Stability against breakup of charges (+4, −2, −1, −1) of masses (∞, 10, 3, 1)

Four point charges move in continuous three-dimensional space, with H = Σ pᵢ²/2mᵢ + Σᵢ<ⱼ qᵢqⱼ/rᵢⱼ and ħ = 1. Particles 1 to 4 have charges +4, −2, −1, −1 and masses ∞, 10, 3, 1. E is the bottom of the spectrum. Labels such as 12 name groups of particles. Is there a bound state, and by how much?

All bounds are rounded outwards (lower ones down, upper ones up). Percentages come from the printed numbers and, except the first trial function's, are rounded down.

By the HVZ theorem the continuum starts at the lowest breakup into two fragments. A trial energy proves binding only against lower bounds on those. A fragment with no attraction counts as 0, and a pair with attraction −g/r and ν = 1/mᵢ + 1/mⱼ has −g²/(2ν). Triples are bounded below by a verified local energy (Barta) or by their pairs. Upper bounds come from Gaussians or from their own breakups. Rounded outwards:
12: g = 8, ν = 0.1, energy −320
13: g = 4, ν = 1/3, energy −24
14: g = 4, ν = 1, energy −8
123: [−326.75, −326.14], at least 1.9% below its pair 12
124: [−322.59, −322.00], at least 0.62% below its pair 12
134: [−28.84, −28.76], at least 19% below its pair 13

The breakups are:
fragments | their charges | energy
123 + 4 | +1, −1 | [−326.75, −326.14]
124 + 3 | +1, −1 | [−322.59, −322.00]
12 + 34 | +2, −2 | −320
134 + 2 | +2, −2 | [−28.84, −28.76]
13 + 24 | +3, −3 | −24
14 + 23 | +3, −3 | −8
234 + 1 | −4, +4 | 0
The lowest is 123 + 4. If the lowest breakup has oppositely charged fragments, their 1/r tail binds them. Here every breakup is of that type. So the system is bound whatever a trial function gives.

A first trial function is exp(−Σ aᵢⱼrᵢⱼ²), with a₁₂ = 1800, a₁₃ = 10, a₁₄ = 0.31 and the rest zero. Its kinetic energy is (3/2)Σaν ≈ (3/2)(1800 × 0.1 + 10 × 1/3 + 0.31 × 1) ≈ 275. Each ⟨1/r⟩ is √(8/(πΩ)), where Ω is the pair's resistance in a network of conductances aᵢⱼ: Ω₁₂ = 5.556×10⁻⁴, Ω₁₃ = 0.1000, Ω₁₄ = 3.226, Ω₂₃ = 0.1006, Ω₂₄ = 3.226, Ω₃₄ = 3.326. The potential energy is −8 × 67.70 − 4 × 5.046 − 4 × 0.8885 + 2 × 5.031 + 2 × 0.8885 + 0.8750 ≈ −553. The total, about −278, is 15% short of −326.75.

Sums of such Gaussians, with every aᵢⱼ locally optimized as a random search adds terms, under a growing cap on their widths, give in ball arithmetic the upper bounds U. Margins are relative, and rounded down.
Gaussians | U | margin below −326.75 | below −326.14 (no proof) | seconds
1 | −277 | −15.3% | −15.1% | 0.02
3 | −323 | −1.15% | −0.963% | 0.08
8 | −326 | −0.230% | −0.0430% | 0.3
20 | −326.59 | −0.0490% | 0.137% | 0.9
60 | −326.69 | −0.0184% | 0.168% | 2.0
200 | −326.70 | −0.0154% | 0.171% | 9.0
With one Gaussian, this search's gain over the function above is lost in the rounding.

The system is bound, as argued above. But U doesn't get below −326.75, so no least binding energy is proved. A separate splitting of H into triples gives E ≥ −327.5, so the binding energy is at most 1.36.

In the last trial state (⟨1/r⟩ is rounded so as to raise the energy, and ⟨r⟩ is uncertified):
pairs | qᵢqⱼ | ⟨1/r⟩ | ⟨r⟩ | ⟨r⟩ of the pair alone
12 | −8 | 79.962 | 0.0188 | 0.0188
13 | −4 | 6.1436 | 0.248 | 0.125
14 | −4 | 1.1529 | 1.34 | 0.375
23 | +2 | 6.0525 | 0.249 | –
24 | +2 | 1.1521 | 1.34 | –
34 | +1 | 1.0643 | 1.38 | –